Lattice gas on the square-octagon lattice, with a hard core, V₃, V₄ and V₅

The infinite square-octagon lattice consists of the integer points (x, y) with exactly one coordinate divisible by 3, with metric R² = x² + y². Each site has an occupation n = 0 or 1, and H = Σ V nᵢnⱼ, counting each pair once, with couplings labelled by symmetry class. No two particles may form a pair of class 1 or 2.

class | R² | example | pairs per site
1 | 1 | (1,0) to (2,0) | 1/2
2 | 2 | (1,0) to (0,1) | 1
3 | 4 | (−1,0) to (1,0) | 1/2
4 | 5 | (2,0) to (0,1) | 2
5 | 8 | (2,0) to (0,2) | 1

Bound the least energy per site E₀ at each density θ from 0 to close packing, for (V₃, V₄, V₅) = (6, 3, 2), (4, 1, 1), (3, −1, 1) and (−4, 2, 1).

With spatial averages θ = ⟨n⟩ and P = ⟨nᵢnⱼ⟩, the energy per site is E = (1/2)V₃P₃ + 2V₄P₄ + V₅P₅. An inequality that holds in every state of a small cluster can be averaged over all the cluster's symmetry images. That makes it a linear constraint on these moments in any configuration, periodic or not. Below, a, b, c, … are the values on a cluster's sites, in order, and brackets give the classes of their pairs. Coexisting domains of two structures attain the chord between their points (θ, E). Kanamori's method proves a chord to be E₀ by writing E minus the chord as a sum of nonnegative terms.

For (6, 3, 2), E = 3P₃ + 6P₄ + 2P₅. A search of periodic cells suggests these structures, with moments (θ, P₃, P₄, P₅):
I: the empty lattice; (0, 0, 0, 0); E = 0
II: particles only where x ≡ 1 mod 3 (4-site cell); (1/4, 0, 0, 0); E = 0
III: particles only where 2x + 3y ≡ 0, 4 mod 6 (8-site cell); (3/8, 1/4, 1/8, 1/4); E = 2
IV: particles only where 3x + y ≡ 0, 1, 5 mod 6 (8-site cell); (1/2, 1/2, 1/2, 0); E = 9/2

Chord I–II is exact, as E = 3P₃ + 6P₄ + 2P₅ ≥ 0.
On the 4-site cluster a (1,0), b (2,0), c (0,1), d (0,2) [ab, ac, cd excluded; ad, bc in class 4; bd in 5], the integer N = a+b+c+d has ⟨N⟩ = 4θ and ⟨N²⟩ = 4θ + 4P₄ + 2P₅, so (N−1)(N−2) ≥ 0 gives L₁ = 1 − 4θ + 2P₄ + P₅ ≥ 0.
On the 4-site cluster a (0,−1), b (1,0), c (2,0), d (0,1) [ab, bc, bd excluded; ad in 3; ac, cd in 4], N = a+b+c+d has ⟨N⟩ = 4θ and ⟨N²⟩ = 4θ + 2P₃ + 4P₄, so (N−1)(N−2) ≥ 0 gives L₂ = 1 − 4θ + P₃ + 2P₄ ≥ 0.
On the square a (0,−1), b (−1,0), c (1,0), d (0,1) [ab, ac, bd, cd excluded; ad, bc in 3], N = a+b+c+d has ⟨N⟩ = 4θ and ⟨N²⟩ = 4θ + 4P₃, so (N−1)(N−2) ≥ 0 gives L₃ = 1 − 4θ + 2P₃ ≥ 0.
Chord II–III is exact, as E − (16θ − 4) = 2L₁ + L₂ + L₃ ≥ 0.
On (1,0), (2,0), (0,2) [ab excluded; ac in 4; bc in 5], (a+b−c)(a+b−c−1) ≥ 0 gives L₄ = θ − P₄ − P₅ ≥ 0.
Chord III–IV is exact, as E − (20θ − 11/2) = 4L₁ + (3/2)L₃ + 2L₄ ≥ 0.
Also 1/2 − θ = (1/2)L₁ + L₄ + (1/2)P₅, so IV is close-packed.

So at chemical potential μ the ground state has θ = 1/4 for 0 < μ < 16 and θ = 3/8 for 16 < μ < 20. A linear program at fixed θ also bounds E₀, starting from the range that the one-site moment leaves each term alone (Fréchet's inequalities). The table gives its bound at the θ of II, III and IV as larger clusters are admitted, and the worst gap there, relative to |E| = 9/2 of IV.

θ | 1/4 | 3/8 | 1/2 | gap
each term alone (Fréchet) | 0 | 0 | 0 | 100%
plus L on ≤ 3 sites | 0 | 0 | 0 | 100%
plus L on ≤ 4 sites | 0 | 2 | 9/2 | 0

For (4, 1, 1), E = 2P₃ + 2P₄ + P₅. The candidates are:
I: θ = 0, E = 0
II: θ = 1/4, E = 0
IV: θ = 1/2, E = 2

Chord I–II is exact, as E = 2P₃ + 2P₄ + P₅ ≥ 0.
Chord II–IV is exact, as E − (8θ − 2) = L₁ + L₃ ≥ 0.
So θ = 1/4 for 0 < μ < 8. At θ = 1/2 the linear program's bound, with Fréchet's inequalities always kept, drops from 2 to 3/2 without L₁ and 1 without L₃. No other single L matters there.

For (3, −1, 1), E = (3/2)P₃ − 2P₄ + P₅. The candidates are:
I: θ = 0, E = 0
V: particles only at (−1,0), (0,2), with periods (3,3), (3,−3) (8-site cell); (1/4, 0, 1/8, 0); E = −1/4
IV: θ = 1/2, E = −1/4

On (−1,0), (1,0), (0,2) [ab in 3; ac, bc in 4], (a+b−c)(a+b−c−1) ≥ 0 gives L₅ = θ + P₃ − 2P₄ ≥ 0.
Chord I–V is exact, as E + θ = L₅ + (1/2)P₃ + P₅ ≥ 0.
Chord V–IV is exact, as E + 1/4 = (1/4)L₃ + L₅ + P₅ ≥ 0.
So θ = 1/4 for −1 < μ < 0. At θ = 1/4 the linear program's bound drops from −1/4 to −1/2 without L₅. No other single L matters there.

For (−4, 2, 1), E = −2P₃ + 4P₄ + P₅. The candidates are:
I: θ = 0, E = 0
VI: particles only where 3x + y ≡ 0 mod 6 (8-site cell); (1/4, 1/4, 0, 0); E = −1/2
VII: particles only at (0,−1), (2,0), (4,0), (0,1), (2,3), (4,3), with periods (6,0), (0,6) (16-site cell); (3/8, 3/8, 1/8, 1/4); E = 0
IV: θ = 1/2, E = 1

On (−1,0), (1,0) [in class 3], L₆ = ⟨a(1−b)⟩ = θ − P₃ ≥ 0.
Chord I–VI is exact, as E + 2θ = 2L₆ + 4P₄ + P₅ ≥ 0.
On a (1,0), b (2,0), c (0,1), d (3,1), e (0,2), f (2,3) [ab, ac, bd, ce excluded; ad, ae, bc in 4; be, cf in 5; bf, cd in a further class 6′, with R² = 9; af, de in a further class 7, with R² = 10], L₇ = ⟨bc(1−f) + ade + f(1−a)(1−b)(1−c) + (1−a)(1−b)(1−c)(1−d)(1−e)⟩ = 1 − 4θ + 4P₄ ≥ 0.
Chord VI–VII is exact, as E − (4θ − 3/2) = L₁ + 2L₆ + (1/2)L₇ ≥ 0.
Chord VII–IV is exact, as E − (8θ − 3) = 3L₁ + 2L₄ + 2L₆ ≥ 0.
So θ = 1/4 for −2 < μ < 4 and θ = 3/8 for 4 < μ < 8. At θ = 1/2 the linear program's bound drops from 1 to 0 without L₁ and 1/2 without L₄. No other single L matters there.

The searches whose results were kept took 0.1 s, with candidate clusters and inequalities already listed.